Bounds along a uniform stretch of Li₃⁷⁺ (isosceles triangle with apex angle 120°)

Two electrons move in the continuum around fixed nuclei: Li(1) and Li(3) are each a distance R from Li(2), at an angle of 120°. In atomic units Ĥ = h₁ + h₂ + 1/r₁₂ + 23.1961…/R, with h = −∇²/2 − 3/r_Li(1) − 3/r_Li(2) − 3/r_Li(3), and the last term of Ĥ is the Coulomb energy among the centres. The point group is C2v, with Li(1) at (0, 0.87, −0.17)R, Li(2) at (0, 0, 0.33)R and Li(3) at (0, −0.87, −0.17)R. Enclose the lowest singlet and triplet at R = 0.5, 0.8 and 1.5, and the two-electron levels between those sizes.

Bounds are rounded outwards (lower ones down, upper ones up), with a²L rounded down and the tangents' coefficients up. Gaps come from the printed numbers.

Certified lower bounds on the lowest few levels of h are:

R | 1a₁ | 1b₂ | 2a₁ | 3a₁ | 1b₁
0.5 | −16.618 | −11.342 | −8.451 | −6.405 | −7.567
0.8 | −12.540 | −9.935 | −8.193 | −5.869 | −6.320
1.5 | −8.653 | −7.709 | −7.484 | −4.668 | −4.617

The electrons' repulsion is positive, so filling those levels gives a lower bound, called bare. Bazley's bound restores part of the repulsion, by the Cauchy–Schwarz inequality 1/r₁₂ ≥ (Q r₁₂ Q)⁻¹ on a set Q of orbital pairs. Correlated Gaussians give the upper bound. If that lies below Bazley's bound ρ on the next level of the same symmetry (or a later one, if several are treated together), their residual, weighted by the inverse kinetic energy, gives a third lower bound (Temple and Lehmann). The lowest singlet has no node and so is totally symmetric, while for other spins the lower bounds are taken over every symmetry and Gaussians are tried in the likeliest. The leading configurations' weights are uncertified. These first tables omit the Coulomb energy among the centres, and give in brackets the gap to the upper bound as a share of the trial function's mean electron repulsion W.

R | lowest singlet found | W | bare | Bazley | ρ | best enclosure
0.5 | ¹A₁ (1a₁)² 99% | 2.100 | −33.236 | −31.153 (6.6%) | −23.41 | [−31.0142387, −31.0142182] (0.00098%)
0.8 | ¹A₁ (1a₁)² 98% | 1.555 | −25.080 | −23.490 (5.8%) | −19.319 | [−23.3995758, −23.3995426] (0.0021%)
1.5 | ¹A₁ (1a₁)² 78%, 1a₁ 2a₁ 19% | 0.940 | −17.306 | −16.130 (7.0%) | −15.109 | [−16.064260, −16.064072] (0.020%)

R | lowest triplet found | W | bare | Bazley | ρ | best enclosure
0.5 | ³B₂ 1a₁ 1b₂ over 99% | 1.324 | −27.960 | −26.628 (3.0%) | −20.446 | [−26.5878606, −26.5878348] (0.0019%)
0.8 | ³B₂ 1a₁ 1b₂ over 99% | 0.980 | −22.475 | −21.483 (2.2%) | −17.22 | [−21.4611455, −21.4611168] (0.0029%)
1.5 | ³B₂ 1a₁ 1b₂ 98% | 0.611 | −16.362 | −15.735 (3.2%) | −14.727 | [−15.715344, −15.715236] (0.018%)

R | triplet − singlet with Bazley's bounds | with the best
0.5 | [4.3862182, 4.5651652] | [4.4263576, 4.4264039]
0.8 | [1.9165426, 2.0288832] | [1.9383971, 1.9384590]
1.5 | [0.329072, 0.414764] | [0.348728, 0.349024]

Scaling lengths by R turns R²Ĥ into a kinetic energy plus R times a fixed potential, so for the total energy R²E is concave. At each size a, adding the centres' unrounded energy gives totals L ≤ E ≤ U. Chords of a²L bound R²E from below, and the trial function, of kinetic energy T, gives the tangent a²T + a(U − T)R from above. U is raised by 0.0001, which covers the rounding of T for R ≥ a/2.

a | singlet [L, U] | T | a²L | tangent | halfway to the next size
0.5 | [15.3780, 15.3782] | 13.1693 | 3.8445 | 3.2924 + 1.1045R | E(0.65) ∈ [8.78, 9.45]
0.8 | [5.5956, 5.5958] | 8.9956 | 3.5811 | 5.7572 − 2.7198R | E(1.15) ∈ [0.8, 2.0]
1.5 | [−0.6002, −0.5998] | 7.3119 | −1.3505 | 16.4518 − 11.8675R | —

a | triplet [L, U] | T | a²L | tangent | halfway to the next size
0.5 | [19.8044, 19.8046] | 15.6310 | 4.9511 | 3.9078 + 2.0868R | E(0.65) ∈ [11.56, 12.38]
0.8 | [7.5340, 7.5342] | 10.9079 | 4.8217 | 6.9811 − 2.6989R | E(1.15) ∈ [1.6, 3.0]
1.5 | [−0.2513, −0.2510] | 8.4522 | −0.5655 | 19.0175 − 13.0548R | —